A donor near a hard surface in a strong magnetic field

A unit charge sits at the origin, and the electron is kept to −0.1 < z by a hard wall, with no image forces. In effective atomic units the nonrelativistic electron has H = ½(p + A)² − 10 − 1/r, with A = 10(−y, x, 0), so B = 20, and the lowest Landau level is at 0. In the 3D continuum, enclose E, the lowest level with L_z = −1.

Bounds, including those on constants and percentages, are rounded outwards (lower ones down, upper ones up), as are the least and greatest depths. Gaps and percentages come from the printed numbers.

The Landau level n costs 20n. Let Vₙ(z) be the attraction's element between levels 0 and n. A unit charge at the origin has V₀ = √10·[(1 − 2ζ²)g + 2ζ]/2, with ζ = √10·|z| and g = √π exp(ζ²) erfc ζ. That peaks at ½√(10π) ≤ 2.81, where (Vₙ/V₀)² = 1/8, 3/64 and 25/1024 for n = 1, 2, 3, and falls as 1/|z| − 0.1/|z|³. On n ≥ 1, a computed matrix norm gives 1/r ≤ 0.73n√B, so the attraction uses at most 0.73/√20 ≤ 0.17 of those levels' cost. Completing the square on them puts E between the lowest levels of the 1D wells V₀ and
  W = V₀ + Y/0.83,  Y = Σ Vₙχₙ over all n ≥ 1.
Freezing z gives χₙ = Vₙ/(20n), and Schur's test allows the smoothed χₙ = (20n + ½p_z²)⁻¹Vₙ, taken on the whole line. The table's Y is summed from unrounded Vₙ.
z | axial attraction | V₀ | V₁ | V₂ | frozen Y | smoothed Y
0 | ∞ | 2.80 | 0.991 | 0.61 | 0.066 | 0.048
0.1 | 10.0 | 2.62 | 0.826 | 0.46 | 0.042 | 0.035
0.2 | 5.00 | 2.31 | 0.593 | 0.28 | 0.020 | 0.020
0.4 | 2.50 | 1.75 | 0.288 | 0.093 | 0.0044 | 0.0052
0.8 | 1.25 | 1.10 | 0.0820 | 0.014 | 3.4e-4 | 4.4e-4
2 | 0.500 | 0.488 | 0.00795 | 3.2e-4 | 3.2e-6 | 3.4e-6
8 | 0.125 | 0.125 | 1.37e-4 | 3.9e-7 | 9.4e-10 | 9.4e-10

The nodes of u″ = −q²u, q² = 2(depth + ε), count the levels below ε. Take ε = −0.505 with the frozen W's greatest depth in each step, and ε = −0.359 with V₀'s least. Start from u(−0.1) = 0, and carry q and u′/u unrounded.
z | greatest | q | final u′/u | least | q | final u′/u
−0.1 to 0.23 | 2.89 | 2.18 | 2.49 | 2.21 | 1.92 | 2.61
0.23 to 0.36 | 2.24 | 1.86 | 1.52 | 1.84 | 1.72 | 1.65
0.36 to 0.49 | 1.86 | 1.65 | 0.971 | 1.55 | 1.54 | 1.10
0.49 to 0.61 | 1.57 | 1.46 | 0.638 | 1.34 | 1.40 | 0.759
0.61 to 0.73 | 1.36 | 1.31 | 0.400 | 1.18 | 1.28 | 0.513
0.73 to 0.87 | 1.19 | 1.17 | 0.195 | 1.02 | 1.15 | 0.305
0.87 to 1 | 1.04 | 1.03 | 0.0539 | 0.916 | 1.06 | 0.153
1 to 1.2 | 0.92 | 0.911 | −0.113 | 0.781 | 0.919 | −0.0175
1.2 to 1.3 | 0.784 | 0.747 | −0.171 | 0.726 | 0.857 | −0.0912
1.3 to 1.6 | 0.729 | 0.669 | −0.324 | 0.6 | 0.694 | −0.245
1.6 to 1.8 | 0.603 | 0.443 | −0.388 | 0.538 | 0.598 | −0.333
1.8 to 2.1 | 0.54 | 0.265 | −0.463 | 0.465 | 0.460 | −0.441
2.1 to 2.6 | 0.467 | 0.276i | −0.553 | 0.378 | 0.195 | −0.591
2.6 to 3.4 | 0.38 | 0.500i | −0.625 | 0.29 | 0.371i | −0.896
Beyond 3.4 the depths 0.292 and 0 add a node if u′/u < −0.653 and −0.847. With 0 and 1 nodes, −0.505 ≤ E ≤ −0.359.

With fine steps, and χ₁ to χ_N smoothed and used in the trial f(z)(|0⟩ + Σχₙ|n⟩):
N | lower | upper | gap/binding | seconds
0 | −0.4334 | −0.4321 | 0.30% | 0.2
1 | −0.43334 | −0.43269 | 0.15% | 0.2
3 | −0.43334 | −0.43276 | 0.13% | 0.2
10 | −0.43334 | −0.43277 | 0.13% | 0.2
Relative gaps use the electron's binding energy at the best upper bound, 0.43277. The adiabatic approximation, which keeps V₀ alone, has its level between −0.43220 and −0.43214. So the fine steps account for a gap of at most 0.014%, and that approximation misses between 0.13% and 0.28% of the binding.

The adiabatic state has ⟨V₀⟩ ≈ 0.765, ⟨z⟩ ≈ 1.7 and √⟨z²⟩ ≈ 1.92 (uncertified), and rms distance from the axis √(4/20) ≈ 0.447.

Varying the wall's z:
wall's z | lower | upper
1 | −0.177300 | −0.177277
0 | −0.37633 | −0.37601
−0.2 | −0.50849 | −0.50755
−0.5 | −0.8301 | −0.8274
−1 | −1.2617 | −1.2576
−2 | −1.4539 | −1.4499